Sturmian bounds for H₅⁴⁺ as a piece of the face-centred cubic lattice

Nuclei 1–5, each of charge 1, are fixed at (0,1,0), (1,0,0), (1,2,0), (2,0,1) and (2,2,1), in units of 1.5/√2. An electron in ℝ³, at distances r₁, …, r₅ from them, has H = −½Δ − 1/r₁ − … − 1/r₅ in atomic units. We enclose its ground energy E.

Bounds are rounded outwards (lower ones down, upper ones up), and the ratios Mv/v up for E's lower bound and down for its upper one. Gaps and percentages of −E come from the printed bounds.

The point group Cs makes the sites within {2,3} and {4,5} equivalent. The table gives the distances Rᵢⱼ, the potential of the other charges Zⱼ, and ⟨H⟩ (rounded up) in each nucleus's own 1s orbital. Distances, overlaps and matrices are shown rounded, but used unrounded.
site | to 1 | to 2 | to 3 | to 4 | to 5 | Σ Zⱼ/Rᵢⱼ | 1s energy
1 | 0 | 1.5 | 1.5 | 2.60 | 2.60 | 2.10 | −2.42
2 | 1.5 | 0 | 2.12 | 1.5 | 2.60 | 2.19 | −2.49
4 | 2.60 | 1.5 | 2.60 | 0 | 2.12 | 1.91 | −2.28
Site 2 gives E ≤ −2.49, and merging all 5 units of charge gives E ≥ −12.5.

In the inner product of −½Δ + k²/2, k/rᵢ = Σₙ Pᵢₙ/n, where Pᵢₙ projects on the n² Sturmians of shell n about site i (hydrogen orbitals, all with exponent k). So H ≥ −k²/2 exactly when K = Σ ZᵢPᵢₙ/n is at most k (Birman–Schwinger). Past shell N, replacing 1/n by 1/(N+1) raises K and gives a lower bound on E, while replacing it by 0 gives an upper bound. As Σₙ Pᵢₙ = 1, either leaves a finite matrix.

For N = 1, K ≤ 2.5 + ½Σ ZᵢPᵢ₁, and that sum's nonzero eigenvalues are those of Mᵢⱼ = S(Rᵢⱼ)Zⱼ, with the overlap S(R) = (1+kR)e^(−kR). For a positive v, the top one lies between the least and greatest (Mv)ᵢ/vᵢ (Collatz–Wielandt). At k = 3.1, S(1.5) = 0.054, S(2.12) = 0.011 and S(2.60) = 0.0029. Here are M, with its columns summed over equivalent sites, and a v:
M | 1 | 2,3 | 4,5 | v | Mv/v
1 | 1 | 0.108 | 0.006 | 1 | 1.114
2 | 0.054 | 1.011 | 0.057 | 1 | 1.122
4 | 0.003 | 0.057 | 1.011 | 1 | 1.071
So K ≤ 2.5 + 1.122/2 ≤ 3.1, and E ≥ −4.805.
For the upper bound, K ≥ Σ ZᵢPᵢ₁. At k = 1.65, S(1.5) = 0.292, S(2.12) = 0.136 and S(2.60) = 0.073. Here are M, with its columns summed over equivalent sites, and a v:
M | 1 | 2,3 | 4,5 | v | Mv/v
1 | 1 | 0.585 | 0.145 | 3 | 1.681
2 | 0.292 | 1.136 | 0.365 | 3 | 1.671
4 | 0.073 | 0.365 | 1.136 | 2 | 1.792
So K reaches 1.671 ≥ 1.65, and E ≤ −1.36125.

More shells, with k tuned, give these bounds in interval arithmetic. Only functions invariant under Cs are needed, as the ground state is positive.
N | functions | tail 5/(N+1) | lower | upper | gap/(−E) | time
1 | 3 | 5/2 | −4.67 | −1.40 | 111% | 20 ms
2 | 14 | 5/3 | −3.28 | −2.14 | 39% | 10 ms
3 | 38 | 5/4 | −3.03 | −2.68 | 12% | 10 ms
4 | 80 | 1 | −2.983 | −2.884 | 3.4% | 20 ms
6 | 238 | 5/7 | −2.963 | −2.938 | 0.85% | 50 ms
8 | 528 | 5/9 | −2.959 | −2.947 | 0.41% | 0.2 s
12 | 1664 | 5/13 | −2.9554 | −2.9515 | 0.13% | 2.5 s
From N = 8 to 12 the gap falls like N^−2.8. The upper bound passes site 2's −2.49 by N = 3. An uncertified Ritz calculation in 251 Gaussians gives −2.9539.

A cut only misprices the weight beyond it. Here, uncertified, are the N = 12 trial state's weights ⟨Pᵢₙ⟩ in percent, the Gaussians' ⟨1/rᵢ⟩ = −∂E/∂Zᵢ, and the same derivative of the N = 2 lower bound.
site | n=1 | 2 | 3 | 4 | 5 | n>5 | ⟨1/rᵢ⟩ | at N=2
1 | 23.3 | 35.2 | 28.2 | 9.0 | 1.9 | 2.4 | 0.815 | 1.11
2 | 26.1 | 34.0 | 25.8 | 9.4 | 2.2 | 2.5 | 0.838 | 1.09
4 | 10.1 | 22.9 | 33.1 | 22.4 | 6.4 | 5.1 | 0.613 | 0.837
So ⟨−½Δ⟩ ≈ −2.954 + 0.815 + 2×0.838 + 2×0.613 ≈ 0.76. Cutting only some sites from 8 shells to 2 drops the lower bound from −2.959 to −3.115 for {4,5} (5.3% of −E), −3.021 for {2,3} (2.1%) and −2.987 for {1} (0.95%).

Changing the charge of {1}, at N = 8:
charge | E
0.25 | [−2.4480, −2.4388]
0.5 | [−2.6008, −2.5914]
0.75 | [−2.7683, −2.7587]
1 | [−2.959, −2.947]
1.25 | [−3.183, −3.167]
1.5 | [−3.461, −3.433]
E is concave in it, with slope −⟨1/r₁⟩. So the chords from 1 to 0.75 and 1.25 prove 0.71 ≤ ⟨1/r₁⟩ ≤ 0.944.